Intensity-dependent Rabi model with a Kerr term: second level of a sector

A doublet (σz = ±1, σ₊ = σ₋† = |↑⟩⟨↓|) couples to an untruncated oscillator a. In units of a's quantum,
H = a†a + 2.5σz + 0.05a†²a² + 0.3(a√(a†a) + √(a†a)a†)(σ₊ + σ₋).
Enclose the second-lowest eigenvalue E among the states that H connects to |0,↓⟩ (no quanta).

Bounds are rounded outwards (lower ones down, upper ones up). Gaps and percentage errors come from the printed numbers.

a√(a†a)σ₊ annihilates |0,↓⟩, and √(a†a)a†σ₊ and √(a†a)a†σ₋ alternately generate |0,↓⟩, |1,↑⟩, |2,↓⟩, |3,↑⟩, |4,↓⟩, …. In this chain d(n) = ⟨n|H|n⟩ and β(n) = ⟨n−1|H|n⟩², counting sites from 0.
|2j,↓⟩: d(2j) = 2j − 2.5 + 0.05(2j)(2j−1) = 0.2j² + 1.9j − 2.5, β(2j) = 0.09(2j)².
|2j+1,↑⟩: d(2j+1) = (2j+1) + 2.5 + 0.05(2j+1)(2j) = 0.2j² + 2.1j + 3.5, β(2j+1) = 0.09(2j+1)².
Thus d = −2.5, 3.5, −0.4, 5.8, 2.1, 8.5, 5, 11.6, … and β = 0, 0.09, 0.36, 0.81, 1.44, 2.25, 3.24, 4.41, ….

For any weight q > 0, a link can lower the energy by at most qψ(n)² + (β/q)ψ(n−1)², by a completed square. So H ≥ diag R, with R(n) = d(n) − q(n) − β(n+1)/q(n+1) and q(0) = 0. For the tail, q(2j) = 0.6(2j) and q(2j+1) = 1.5(2j+1) give
R(2j) = 0.2j² + 1.9j − 2.5 − 0.6(2j) − 0.06(2j+1) = 0.2j² + 0.58j − 2.56,
R(2j+1) = 0.2j² + 2.1j + 3.5 − 1.5(2j+1) − 0.15(2j+2) = 0.2j² − 1.2j + 1.7.
Beyond site 5, R(n) ≥ R(7) = −0.1 ≥ x = −0.626, so there the pivots of H − x, eliminated inwards by p(n) = d(n) − x − β(n+1)/p(n+1), are at least q(n). From q(6) = 3.6, rounding down:
p(5): 9.126 − 3.24/3.6 → 8.226
p(4): 2.726 − 2.25/8.226 → 2.452
p(3): 6.426 − 1.44/2.452 → 5.838
p(2): 0.226 − 0.81/5.838 → 0.087
p(1): 4.126 − 0.36/0.087 → −0.012
p(0): −1.874 + 0.09/0.012 → 5.626
With one negative pivot, Sylvester's law of inertia allows at most one level below x, so E ≥ −0.626.

Cutting the chain after site 5 can only raise each level (Ritz). At x = −0.624, rounding up:
p(5): 9.124 → 9.124
p(4): 2.724 − 2.25/9.124 → 2.478
p(3): 6.424 − 1.44/2.478 → 5.843
p(2): 0.224 − 0.81/5.843 → 0.086
p(1): 4.124 − 0.36/0.086 → −0.062
p(0): −1.876 + 0.09/0.062 → −0.424
Two are negative, so E < −0.624.

Likewise, with more digits and enough sites to converge, for levels 1 to 3:
level | uncoupled | lower | upper
1 | −2.5 | −2.5155 | −2.5154
2 | −0.4 | −0.6250 | −0.6249
3 | 2.1 | 1.4255 | 1.4256
Levels 1 and 2 stay at least 1.89 apart.

Levels 1 to 3 have the mean spacing D ≈ 1.97. Each row is a separate certificate, whose pivots keep more digits than the worked ones.
last site kept | lower (pivots) | upper (chain cut there) | gap/D | time
1 | −1.78 (tail) | 3.52 | 2.7 | 4 ms
2 | −0.67 | −0.48 | 0.096 | 3 ms
3 | −0.626 | −0.612 | 0.0071 | 3 ms
5 | −0.62503 | −0.62487 | 8.1e-5 | 3 ms
6 | −0.6249754 | −0.6249676 | 4.0e-6 | 4 ms
8 | −0.624974588 | −0.624974560 | 1.4e-8 | 4 ms
(tail): set by the least R further out.

The uncertified eigenvector's largest weights are 95.2% on |2,↓⟩ and 2.3% on |3,↑⟩, with ⟨a†a⟩ ≈ 2.01 and ⟨σz⟩ ≈ −0.915. Second-order perturbation theory about site 2 gives −0.4 − 0.36/3.9 − 0.81/6.2 ≈ −0.6230, which is too high by 0.10% of D.